Landau levels with both Rashba and Dresselhaus coupling

An electron in the continuum plane has H = ½π² + 0.2(σ_xπ_y − σ_yπ_x) + 0.8(σ_xπ_x − σ_yπ_y) − 0.05σ_z, with π = p + 0.25(−y, x) for a field B = 0.5, Pauli matrices σ and ħ = m = e = 1. With n the Landau index, the parity (−1)ⁿσ_z is conserved. Enclose E, the lowest Landau level of parity −1.

Bounds, including intermediate ones, are rounded outwards (lower ones down, upper ones up). Relative gaps and percentages come from the printed numbers.

The state (n, σ_z) has energy ½(n + ½) − 0.05σ_z. The Rashba term joins (n, ↑) to (n + 1, ↓), with the squared element 2·0.5·0.2²(n + 1) = 0.04(n + 1). The Dresselhaus term joins (n, ↓) to (n + 1, ↑), with 0.64(n + 1). The sector is a chain with energies aᵢ and bonds bᵢ from i to i + 1:
i | n, spin | aᵢ | bᵢ²
0 | 0, ↓ | 0.3 | 0.64
1 | 1, ↑ | 0.7 | 0.08
2 | 2, ↓ | 1.3 | 1.92
3 | 3, ↑ | 1.7 | 0.16
4 | 4, ↓ | 2.3 | 3.2
5 | 5, ↑ | 2.7 | 0.24
6 | 6, ↓ | 3.3 | 4.48
7 | 7, ↑ | 3.7 | 0.32
8 | 8, ↓ | 4.3 | 5.76
9 | 9, ↑ | 4.7 | 0.4

Completing the square on the lowering operator leaves 0.25 − 0.05 − 0.08 = 0.12 for ↑ and 0.25 + 0.05 − 1.28 = −0.98 for ↓, so H ≥ −0.98.

Cutting the chain gives upper bounds. For lower bounds, Cauchy–Schwarz trades each bond b of the tail for shifts −w and −b²/w of its two sites. If the tail then stays above ε, there are at most as many levels below ε as negative pivots dᵢ = aᵢ − ε − bᵢ²/dᵢ₊₁.

Keep 4 sites, with w alternating between 0.12 and 1.3 from b₃ on. Site 4 becomes 2.3 − 1.3 − 0.16/0.12 ≥ −0.3334, and site 5 becomes 2.7 − 0.12 − 3.2/1.3 ≥ 0.1184. Every two sites these rise by 0.33 and 0.015. At ε = −0.3708:
  d₃ = 2.0708 − 0.12 ≈ 1.9508
  d₂ = 1.6708 − 1.92/1.9508 ≈ 0.6866
  d₁ = 1.0708 − 0.08/0.6866 ≈ 0.95428
  d₀ = 0.6708 − 0.64/0.95428 ≈ 0.00014
With no negative pivots, E ≥ −0.3708. The plain cut at ε = −0.3673 has
  d₃ = 2.0673
  d₂ = 1.6673 − 1.92/2.0673 ≈ 0.73855
  d₁ = 1.0673 − 0.08/0.73855 ≈ 0.95898
  d₀ = 0.6673 − 0.64/0.95898 ≈ −0.000076
With one negative pivot, E ≤ −0.3673.

Keep 8 sites, with w alternating between 0.095 and 1.3 from b₇ on. Site 8 becomes 4.3 − 1.3 − 0.32/0.095 ≥ −0.36842106, and site 9 becomes 4.7 − 0.095 − 5.76/1.3 ≥ 0.17423076. Every two sites these rise by 0.16 and 0.015. At ε = −0.37011065:
  d₇ = 4.07011065 − 0.095 ≈ 3.97511
  d₆ = 3.67011065 − 4.48/3.97511 ≈ 2.543098
  d₅ = 3.07011065 − 0.24/2.543098 ≈ 2.975737566
  d₄ = 2.67011065 − 3.2/2.975737566 ≈ 1.594747004
  d₃ = 2.07011065 − 0.16/1.594747004 ≈ 1.9697812563
  d₂ = 1.67011065 − 1.92/1.9697812563 ≈ 0.6953831294
  d₁ = 1.07011065 − 0.08/0.6953831294 ≈ 0.9550661564
  d₀ = 0.67011065 − 0.64/0.9550661564 ≈ 0.0000000030
With no negative pivots, E ≥ −0.37011065. The plain cut at ε = −0.37010997 has
  d₇ = 4.07010997
  d₆ = 3.67010997 − 4.48/4.07011 ≈ 2.5694026
  d₅ = 3.07010997 − 0.24/2.5694026 ≈ 2.97670304
  d₄ = 2.67010997 − 3.2/2.97670304 ≈ 1.59509511
  d₃ = 2.07010997 − 0.16/1.59509511 ≈ 1.969802472
  d₂ = 1.67010997 − 1.92/1.969802472 ≈ 0.695392948
  d₁ = 1.07010997 − 0.08/0.695392948 ≈ 0.955067101
  d₀ = 0.67010997 − 0.64/0.955067101 ≈ −0.000000014
With one negative pivot, E ≤ −0.37010997.

In exact arithmetic, with gaps relative to the cyclotron energy 0.5:
sites | first w | lower | upper | relative gap | seconds
1 | 1.3 | −1.1 | 0.4 | 3.0 | 0.03
2 | 0.2 | −0.407 | −0.324 | 0.17 | 0.03
3 | 1.3 | −0.406 | −0.343 | 0.13 | 0.03
4 | 0.12 | −0.3708 | −0.3673 | 0.0070 | 0.03
5 | 1.3 | −0.3707 | −0.3689 | 0.0036 | 0.03
6 | 0.11 | −0.370122 | −0.370048 | 1.5e-4 | 0.04
8 | 0.095 | −0.37011065 | −0.37010997 | 1.4e-6 | 0.04
10 | 0.092 | −0.3701106199 | −0.3701106159 | 8.0e-9 | 0.04

The eigenstate's weights on sites 0 to 7 are about 0.53188, 0.37318, 0.06174, 0.03055, 0.00192, 6.9e-4, 2.6e-5 and 7.3e-6 (uncertified). They give ⟨σ_z⟩ ≈ −0.191. Second-order perturbation theory from site 0 gives 0.3 − 0.64/0.4 ≈ −1.300, which is below the best lower bound by 186% of 0.5.

The first three levels of each parity:
parity | level | lower | upper
+1 | 1 | −0.25247 | −0.25246
+1 | 2 | 0.21268 | 0.21269
+1 | 3 | 0.36031 | 0.36032
−1 | 1 | −0.37012 | −0.37010
−1 | 2 | 0.05049 | 0.05050
−1 | 3 | 0.64204 | 0.64205
The ground level has parity −1, and the first gap lies between 0.11763 and 0.11766, against 0.1 without spin–orbit coupling.